Twelve impenetrable particles of unequal masses

Point particles of masses 1, 6, 6, 4, 4, 1, 4, 1, 4, 4, 4 and 4 keep that order in a hard box of length 1. H = −Σ(1/mᵢ)∂ᵢ², and ψ vanishes at every contact, so this is a billiard in a 12-simplex. Bound its ground energy E, in units of π².

Bounds are rounded outwards (lower ones down, upper ones up). Percentages come from the printed bounds.

Equal masses m are free fermions with E = 650/m, and adding mass lowers E, so 325/3 ≤ E ≤ 650.

Let s₀, …, s₁₂ be the gaps. Their product φ is positive, and its local energy Hφ/φ, whose minimum is a lower bound (Barta), is 2/(s₀s₁) + 1/(3s₁s₂) + 1/(3s₂s₃) + 1/(2s₃s₄) + 1/(2s₄s₅) + 2/(s₅s₆) + 1/(2s₆s₇) + 2/(s₇s₈) + 1/(2s₈s₉) + 1/(2s₉s₁₀) + 1/(2s₁₀s₁₁) + 1/(2s₁₁s₁₂). Apply AM–GM with the weights (8, 2, 3, 4, 3, 7, 2, 7, 3, 4, 3, 5)/51. The resulting monomial is least at s = (8, 10, 5, 7, 7, 10, 9, 9, 10, 7, 7, 8, 5)/102, so π²E ≥ 8×51³/(5¹⁰·7⁴²·8²⁶·9¹⁸·10³⁰·12¹¹·16⁸·18³·20⁵)^(1/51), or E ≥ 154.8.

Dropping the kinetic energy of every (k + 1)-th particle turns it into a wall that may stand anywhere. A block between walls costs e/length², and by Hölder the blocks together cost at least (Σ∛e)³. Unequal blocks are triangles and tetrahedra, certified by finite elements. Their e and all cube roots are rounded down.

k | frozen particles | blocks' masses and e | cost
1 | 1, 3, 5, 7, 9, 11 | (6) 1/6; (4) 1/4; (1) 1; (1) 1; (4) 1/4; (4) 1/4 | (0.550 + 0.629 + 1 + 1 + 0.629 + 0.629)³ ≥ 87.35
1 | 2, 4, 6, 8, 10, 12 | (1) 1; (6) 1/6; (4) 1/4; (4) 1/4; (4) 1/4; (4) 1/4 | (1 + 0.550 + 0.629 + 0.629 + 0.629 + 0.629)³ ≥ 67.22
2 | 1, 4, 7, 10 | (6, 6) 5/6; (4, 1) 2.812; (1, 4) 2.812; (4, 4) 5/4 | (0.941 + 1.411 + 1.411 + 1.077)³ ≥ 113.3
2 | 2, 5, 8, 11 | (1) 1; (6, 4) 1.031; (1, 4) 2.812; (4, 4) 5/4; (4) 1/4 | (1 + 1.010 + 1.411 + 1.077 + 0.629)³ ≥ 134.7
2 | 3, 6, 9, 12 | (1, 6) 2.475; (4, 4) 5/4; (4, 1) 2.812; (4, 4) 5/4 | (1.352 + 1.077 + 1.411 + 1.077)³ ≥ 118.8
3 | 1, 5, 9 | (6, 6, 4) 2.713; (1, 4, 1) 10.34; (4, 4, 4) 7/2 | (1.394 + 2.178 + 1.518)³ ≥ 131.8
3 | 2, 6, 10 | (1) 1; (6, 4, 4) 3.062; (4, 1, 4) 6.027; (4, 4) 5/4 | (1 + 1.452 + 1.819 + 1.077)³ ≥ 152.9
3 | 3, 7, 11 | (1, 6) 2.475; (4, 4, 1) 6.327; (1, 4, 4) 6.327; (4) 1/4 | (1.352 + 1.849 + 1.849 + 0.629)³ ≥ 183.1
3 | 4, 8, 12 | (1, 6, 6) 5.220; (4, 1, 4) 6.027; (4, 4, 4) 7/2 | (1.734 + 1.819 + 1.518)³ ≥ 130.4

Each particle moves in k of its k + 1 rows, so E ≥ 87.35 + 67.22 ≥ 154.5, E ≥ (113.3 + 134.7 + 118.8)/2 ≥ 183.4 and E ≥ (131.8 + 152.9 + 183.1 + 130.4)/3 ≥ 199.4. From above, try Πsᵃ, with a power a for each gap.

gap | adjacent Σ1/m | a | Σ(1/m)/(2a − 1) | mean s
s₀ | 1 | 3/2 | 1/2 | 4/50.5 = 0.079
s₁ | 1 + 1/6 = 7/6 | 7/4 | 7/15 | 4.5/50.5 = 0.089
s₂ | 1/6 + 1/6 = 1/3 | 5/4 | 2/9 | 3.5/50.5 = 0.069
s₃ | 1/6 + 1/4 = 5/12 | 5/4 | 5/18 | 3.5/50.5 = 0.069
s₄ | 1/4 + 1/4 = 1/2 | 5/4 | 1/3 | 3.5/50.5 = 0.069
s₅ | 1/4 + 1 = 5/4 | 7/4 | 1/2 | 4.5/50.5 = 0.089
s₆ | 1 + 1/4 = 5/4 | 7/4 | 1/2 | 4.5/50.5 = 0.089
s₇ | 1/4 + 1 = 5/4 | 7/4 | 1/2 | 4.5/50.5 = 0.089
s₈ | 1 + 1/4 = 5/4 | 7/4 | 1/2 | 4.5/50.5 = 0.089
s₉ | 1/4 + 1/4 = 1/2 | 5/4 | 1/3 | 3.5/50.5 = 0.069
s₁₀ | 1/4 + 1/4 = 1/2 | 5/4 | 1/3 | 3.5/50.5 = 0.069
s₁₁ | 1/4 + 1/4 = 1/2 | 5/4 | 1/3 | 3.5/50.5 = 0.069
s₁₂ | 1/4 | 1 | 1/4 | 3/50.5 = 0.059

With Σ(2a + 1) = 50.5 and the fourth column's sum, Dirichlet's integral gives π²E ≤ 49.5×48.5×(101/20)/4. A polynomial factor improves on it:

degree | terms | E ≤ | excess over 199.4 | time
0 | 1 | 307.1 | 54% | 6 ms
1 | 13 | 303.2 | 52% | 8 ms
2 | 91 | 277.5 | 39% | 20 ms
3 | 455 | 270.5 | 36% | 0.5 s

So 199.4 ≤ E ≤ 270.5, where the lower bound is that of k = 3. The last trial state has the mean gaps (0.083, 0.090, 0.061, 0.065, 0.069, 0.093, 0.093, 0.093, 0.093, 0.069, 0.068, 0.068, 0.055).